23 electrons with spin and two valleys in a two-dimensional parabolic dot

N = 23 electrons with spin and two valleys have H = Σ½(pᵢ² + rᵢ²) + ΣV(rᵢⱼ) on ℝ², in oscillator units, with V = 10/r for each of 253 pair distances r. E is the ground-state energy.

Bounds are rounded outwards (lower ones down, upper ones up), and the constants in the Onsager bound in the safe direction. Gaps come from the printed numbers.

Filling shells gives 4 × 1 + 8 × 2 + 11 × 3 = 53 for V = 0, of which 52 is internal. Keeping fractions x of the internal kinetic energy and y of the trap leaves 52√(xy).

Tangent: convexity in r² gives 1/r ≥ 3/(2 × 6.15) − r²/(2 × 6.15³). Over 253 pairs that uses 23 × 10/6.15³ = 0.98879 of the trap, so E ≥ 1 + 52√0.01121 + 3795/6.15, at least 623.57.

Pairs: give them 0.9 of the kinetic energy and 0.99 of the trap, as 1.8p²/23 + 0.99r²/46 + 10/r each. Its levels are certified to be at least 2.5109 if even and 2.5130 if odd, and the Young diagram [4⁵,3] allows the most even pairs, (253 − 22)/2 = 115.5. So E ≥ 1 + 52√(0.1 × 0.01) + 115.5 × 2.5109 + 137.5 × 2.5130 ≥ 638.19. Giving them everything, as Hall and Post do, yields 639.72, which is better.

Onsager: centre a countercharge 23 on the centre of mass, ρ = 0, with surface density ∝ √(8.2² − ρ²). In the plane its potential is at least 17.25π(1 − ρ²/134.48)/8.2, and its self-energy is 158.7π/8.2. Spreading each electron on a sphere of radius 8.2/√69 costs at most √69/8.2. As field energy is positive, ΣV + 0.982874 × ½Σρᵢ² ≥ 10 × (91.2019 − 23.2991) up to rounding, so E ≥ 1 + 52√0.017126 + 679.0280, at least 686.83.

From above, average the C(12, 11) determinants of least quanta at internal frequency Ω. By relative quanta q, with 1/r in units of √(πΩ/2):
q | pairs | ⟨1/r⟩ | product
0 | 489/8 | 1 | 61.1250
1 | 195/2 | 1/2 | 48.7500
2 | 45 | 1/2 | 22.5000
3 | 40 | 3/8 | 15.0000
4 | 75/8 | 3/8 | 3.5156
The sum is 150.8906, so the energy is 1 + 26(Ω + 1/Ω) + 1891.1332√Ω, and Ω = 0.09 gives E ≤ 859.57.

Relative to the shift 859.57 − 53, the gaps are 29% for the tangent, 27% for pairs and 21% for Onsager, so 686.83 ≤ E ≤ 859.57.

For other N:
N | free | tangent point | tangent bound | radius | Onsager | Ω | upper
11 | 18 | 4.85 | 174.31 | 6.45 | 171.37 | 0.11 | 241.85
22 | 50 | 6.05 | 577.68 | 8.05 | 632.85 | 0.09 | 797.02
24 | 56 | 6.25 | 670.56 | 8.3 | 742.50 | 0.09 | 924.14
46 | 150 | 7.75 | 2020.39 | 10.3 | 2394.08 | 0.08 | 2790.33